A Landau-level droplet of six spin-polarized fermions at L = 22 with V₁ and V₃ repulsion: bounds from smaller clusters

Six spin-polarized fermions in the plane are restricted to one Landau level, with orbitals of angular momentum 0, 1, 2, … and total angular momentum L = 22, which leaves 14 states. A pair of relative angular momentum m (odd) has the energy V_m = 1 at m = 1, 0.25 at m = 3 and 0 beyond. Bound the least interaction energy E.

Bounds are rounded outwards (lower ones down, upper ones up), the certificate's constant down, and the first term of each S(x) up. Gaps come from the printed numbers.

The energy is Σ V_m n_m, where n_m ≥ 0 is the mean number of pairs with that m, so conditions on the n_m bound it from below. The m of the 15 pairs sum to 6/2 times the part of L that isn't in the centre of mass, so Σ m n_m ≤ 6·22/2 = 66, a mean m ≤ 22/5. The optimum, on the convex hull of V_m, is n₃ = 4.5 and n₅ = 10.5, with V₃ = 0.25 and V₅ = 0, so E ≥ 4.5·0.25 + 10.5·0 → 1.12.

The guiding-centre structure factor at wave number √x is a mean square. Averaged over directions, that says S(x) = 3 exp(x/2) + Σ n_m L_m(x) ≥ 0, with Laguerre's L_m. With the first term rounded up, that optimum has S(0.8) ≈ 4.48 + 4.5·(−0.525) + 10.5·(−0.571) ≈ −3.9. Imposing it at 19 points up to x = 5 gives 4.03, at n₁ ≈ 3.07, n₃ ≈ 3.89, n₅ ≈ 5.28 and n₉ ≈ 2.76 (rounded afterwards). The rounded certificate is V_m ≥ 0.9311 − 0.0994 m + 0.157 L_m(0.7) + 0.603 L_m(0.8) for m = 1, 3, …, 21, so E ≥ 15·0.9311 − 0.0994·66 − 0.157·4.26 − 0.603·4.48 ≥ 4.03.

Clusters give another bound. Let e_k(M) be the least energy of k particles with angular momentum M. Any k of the six have the same energy per pair as the whole, and a mean internal M ≤ 22(k − 1)/5, so the lower convex hull of e_k over all M ≤ 22 bounds that energy. Only M near the mean are listed, but the hull also takes in the others, bounded by diagonalization or by the hull for k − 1.
k = 3, mean M ≤ 44/5: for M = 4 to 13, e₃ ≥ 2.4375, 1.7812, 1.0312, 1.0312, 1.0078, 0.3377, 0.3377, 0.3377, 0.0757, 0.0757. The one internal state at M = 6 has (9 V₁ + 30 V₃ + 9 V₅)/16. The hull rests on M = 6 and 9, so E ≥ (15/3)·[(1/15)·1.0312 + (14/15)·0.3377] ≥ 1.91.
k = 4, mean M ≤ 66/5: for M = 9 to 18, e₄ ≥ 2.8281, 2.1759, 2.1759, 1.8916, 1.7468, 1.1318, 1.1318, 1.1009, 1.0927, 0.5133. The hull rests on M = 10 and 14, so E ≥ (15/6)·[(1/5)·2.1759 + (4/5)·1.1318] ≥ 3.35.
k = 5, mean M ≤ 88/5: for M = 13 to 22, e₅ ≥ 4.7851, 4.1484, 3.5592, 3.5592, 3.416, 2.784, 2.7429, 2.2654, 2.2654, 1.9401. The hull rests on M = 15 and 20, so E ≥ (15/10)·[(12/25)·3.5592 + (13/25)·2.2654] ≥ 4.32.

From above, the best single configuration, in the orbitals 1, 2, 3, 4, 5, 7, has n₁, n₃, …, n₁₅ ≈ 4.46, 3.51, 3.19, 2.20, 1.19, 0.45, 0, 0 and, from all its unrounded n_m, E ≤ 5.34. Diagonalization gives 4.24, 3.50, 3.41, 2.20, 1.18, 0.45, 0.02, 0.001 and E ≤ 5.12, with one unit of L in the centre of mass.
bound | largest matrix | E ≥ | gap/5.12 | time
pairs | 1 | 1.12 | 78% | –
pairs and S(x) | 1 | 4.03 | 21% | 5 ms
k = 3 | 14 | 1.91 | 63% | 8 ms
k = 4 | 34 | 3.35 | 35% | 9 ms
k = 5 | 47 | 4.32 | 16% | 10 ms

For L = 19 to 24, the best of these methods, rerun at each L, put E in [5.26, 6.16], [4.95, 5.67], [4.64, 5.12], [4.32, 5.12], [4.01, 4.82], [3.70, 4.54].